Temple and Schur bounds for Cu₅ as a fan of 3 triangles

All 5 sites are Cu²⁺ (s = 1/2). H = Σ J Sᵢ·Sⱼ over 7 bonds (model values, cm⁻¹):
J = 20 on 1–2, 3–4
J = 11 on 2–5
J = 10 on 1–5, 3–5
J = −10 on 2–3
J = 8 on 4–5
Bound E(S), the lowest energy of total spin S, and find the ground state's spin.

Bounds are rounded outwards (lower ones down, upper ones up), and the terms of Schur's sum are rounded up. Errors and differences come from the printed numbers.

With S(…) summing spins, H is H₀ = 20 S₁·S₂ + 20 S₃·S₄ + 10 S(1,2,3,4)·S₅ plus V = −10 S₂·S₃ + S₂·S₅ − 2 S₄·S₅. If S(1,2), S(3,4) and S(1,2,3,4) have spins a, b and c, H₀ has Kambe's levels ε = 10 a(a+1) + 10 b(b+1) − 5 c(c+1) + 5 S(S+1) − 33.75. Piece by piece,
  −10 S₂·S₃ ≥ −10×(1/2)×(1/2) = −2.5
  S₂·S₅ ≥ −(1/2)×(1/2 + 1) = −0.75
  −2 S₄·S₅ ≥ −2×(1/2)×(1/2) = −0.5
So V ≥ −2.5 − 0.75 − 0.5 = −3.75.

By Weyl, a sector's nth level is at least its nth ε − 3.75; ρ is this bound for n = 2. Its first Kambe state has ⟨H⟩ = η ≥ E, where each bond of V adds J × projection factors × the dot product of the groups it joins. V's squared elements w to other states follow from 6j symbols, and only nonzero ones are listed. Temple gives E ≥ η − Σw/(ρ − η) if η < ρ. The Schur complement gives E ≥ L if L < ρ and Σ w/(ε − 3.75 − L) ≤ η − L.

S = 1/2, 5 multiplets: (a, b, c) = (0, 0, 0) at ε = −30, (0, 1, 1) at −20, (1, 0, 1) at −20, (1, 1, 1) at 0, …
  η = −30 + 0 + 0 + 0 = −30, and ρ = −23.75.
  To (0, 1, 1) at −20: w = 2²×3/16 = 0.75
  To (1, 0, 1) at −20: w = 3/16 = 0.1875
  To (1, 1, 0) at 10: w = 10²×3/16 = 18.75
  Temple: E ≥ −30 − 19.6875/6.25 ≥ −33.150.
  Schur: L = −30.645 works, as 0.75/6.895 + 0.1875/6.895 + 18.75/36.895 ≤ 0.1088 + 0.0272 + 0.5082 = 0.6442 ≤ 0.645.

S = 3/2, 4 multiplets: (a, b, c) = (0, 1, 1) at ε = −5, (1, 0, 1) at −5, (1, 1, 2) at −5, (1, 1, 1) at 15.
  η = −5 + 0 + 0 − 2×(1/2)×(1/2) = −5.5. The lowest ε is degenerate, so Weyl's E ≥ −8.75 stands.

Diagonalization certifies −30.5293 ≤ E(1/2) ≤ −30.5292. Errors from that upper end, relative to η − E ≈ −30 + 30.5292 = 0.5292, with Schur and Ritz keeping the lowest Kambe states exactly:
  Weyl: ≥ −33.75 (609%)
  Temple: ≥ −33.150 (495%)
  1 state: ≥ −30.645 (22%), ≤ −30 (100%)
  3 states: ≥ −30.627 (18%), ≤ −30.111 (79%)
  4 states: ≥ −30.628 (19%), ≤ −30.111 (79%)
Schur's bound holds at every size, but need not rise with it.
Second-order perturbation theory, −30 − 0.75/10 − 0.1875/10 − 18.75/40 ≈ −30.563, is too low by 6.4% of η − E.

For other spins Weyl gives E(5/2) ≥ 16.25 from (1, 1, 2). So S = 1/2 is lowest, by between −8.75 + 30.5292 = 21.7792 and −5.5 + 30.5293 = 25.0293 cm⁻¹.